Ising model on the strained kagome lattice, with J₁, J₂, W and h

The infinite strained kagome lattice has sites (1,−1), (1,1) of type A and (2,0) of type B, repeated with periods (4,0) and (2,2), with metric R² = x² + 4y². Each site has a spin σ = ±1, and H = Σ J σᵢσⱼ + Σ W σᵢσⱼσₖ − Σ h σᵢ, counting each pair once, with couplings labelled by symmetry class. W acts on every image of the triangle (−1,1), (1,1), (0,2) (2/3 per site).

class | R² | example | pairs per site
1 | 4 | (−1,1) to (1,1), A–A | 2/3
2 | 5 | (1,1) to (2,0), A–B | 4/3

Bound the ground-state energy per site, E₀, for (J₁, J₂, W, h) = (2, −2, 1, 1), (−3, 1, −1, 1) and (−5, −4, 2, 1).

With spatial averages M = ⟨σ⟩, C = ⟨σᵢσⱼ⟩ and T = ⟨σᵢσⱼσₖ⟩, the energy per site is E = (2/3)J₁C₁ + (4/3)J₂C₂ + (2/3)WT − (2/3)hM_A − (1/3)hM_B. An inequality that holds in every state of a small cluster can be averaged over all the cluster's symmetry images. That makes it a linear constraint on these moments in any configuration, periodic or not. Below, a, b, c, … are the values on a cluster's sites, in order, and brackets give the classes of their pairs. Each step adds a constraint that the last optimum violates, and minimizes E again. The steps were picked from a wider search, with the final certificate known.

For (2, −2, 1, 1), E = −(2/3)M_A − (1/3)M_B + (4/3)C₁ − (8/3)C₂ + (2/3)T. Term by term, E ≥ −17/3 at the moments (M_A, M_B, C₁, C₂, T) = (1, 1, −1, 1, −1).
On the pair a (−1,1), b (1,1) [types AA; in class 1], L₁ = ⟨(1−a)(1−b)⟩ = 1 − 2M_A + C₁ ≥ 0. It was −2 at the last optimum; now linear programming gives E ≥ −5 at (0, 1, −1, 1, −1).
On (2,0), (1,1) [types BA; in class 2], L₂ = ⟨(1−a)(1+b)⟩ = 1 + M_A − M_B − C₂ ≥ 0. It was −1; now E ≥ −14/3 at (0, 0, −1, 1, −1).
On the triangle a (−1,1), b (1,1), c (0,2) [types AAB; ab in class 1; ac, bc in 2], ⟨(a+b−c)²⟩ = 3 + 2C₁ − 4C₂ ≥ 1, as the sum is odd, so L₃ = 1 + C₁ − 2C₂ ≥ 0. It was −2; now E ≥ −3 at (1, 1, 1, 1, −1).
On (−1,1), (1,1), (0,2) [types AAB; ab in class 1; abc in T], ⟨(1−a)(1+b)(1−c) + (1+a)(1−b)(1−c)⟩ = 2 − 2M_B − 2C₁ + 2T, so L₄ = 1 − M_B − C₁ + T ≥ 0. It was −2; now E ≥ −7/3 at (1, −1, 1, 1, −1).
The certificate is E + 7/3 = (1/3)L₁ + (4/3)L₃ + (1/3)L₄ + (1/3)(1 + T), in which no term is negative. From above, a search of periodic cells suggests σ = −1 only where x + y ≡ 0 mod 4 (3-site cell). Per cell 2 of 2 and 2 of 4 pairs are antiparallel, and the moments are (0, 1, −1, 0, −1), so E₀ = −7/3.
Relative to the ordering energy (a uniformly random configuration’s energy minus this one’s), 7/3, the gap went 143%, 114%, 100%, 29%, 0, and dropping one constraint reopens it to 29% (L₁), 100% (L₃) or 29% (L₄).

For (−3, 1, −1, 1), E = −(2/3)M_A − (1/3)M_B − 2C₁ + (4/3)C₂ − (2/3)T. With L₁ to L₄, E ≥ −5 at (1, 1, 1, −1, 1).
On the sites of L₂, L₅ = ⟨(1−a)(1−b)⟩ = 1 − M_A − M_B + C₂ ≥ 0. It was −2; now E ≥ −13/3 at (1, −1, 1, −1, 1).
On the sites of L₄, ⟨(1−a)(1+b)(1+c) + (1+a)(1−b)(1+c)⟩ = 2 + 2M_B − 2C₁ − 2T, so L₆ = 1 + M_B − C₁ − T ≥ 0. It was −2; now E ≥ −11/3 at (−1, 1, 1, −1, 1).
The certificate is E + 11/3 = (2/3)L₅ + (1/3)L₆ + (5/3)(1 − C₁) + (2/3)(1 + C₂) + (1/3)(1 − T). Take σ = −1 on type A and σ = +1 on type B. Per cell 0 of 2 and 4 of 4 pairs are antiparallel, which matches the optimum, so E₀ = −11/3.
Relative to the ordering energy, 11/3, the gap went 36%, 18%, 0, and dropping one constraint reopens it to 36% (L₅) or 18% (L₆). For general couplings the multipliers are 2h/3 on L₅, h/3 on L₆, (−2J₁ − h)/3 on (1 − C₁), (4J₂ − 2h)/3 on (1 + C₂) and (−2W − h)/3 on (1 − T). Varying h alone, the proof holds for 0 ≤ h ≤ 2. Above 2 the structure is beaten by σ = +1 everywhere, with moments (1, 1, 1, 1, 1).

For (−5, −4, 2, 1), E = −(2/3)M_A − (1/3)M_B − (10/3)C₁ − (16/3)C₂ + (4/3)T. With L₁ to L₆, E ≥ −31/3 at (1, −1, 1, 1, −1).
On the sites of L₂, L₇ = ⟨(1+a)(1−b)⟩ = 1 − M_A + M_B − C₂ ≥ 0. It was −2; now E ≥ −9 at (−1, −1, 1, 1, −1).
The certificate is E + 9 = L₄ + (2/3)L₇ + (7/3)(1 − C₁) + (14/3)(1 − C₂) + (1/3)(1 + T). Take σ = −1 everywhere. Per cell 0 of 2 and 0 of 4 pairs are antiparallel, which matches the optimum, so E₀ = −9.
Relative to the ordering energy, 9, the gap went 15%, 0, and dropping one constraint reopens it to 22% (L₄) or 15% (L₇). As M_B = −1 − L₄ + (1 − C₁) + (1 + T), and M_B ≥ −1 always, any configuration within ε of E₀ has −1 ≤ M_B ≤ −1 + 3ε.

The searches whose results were kept took 0.4 s.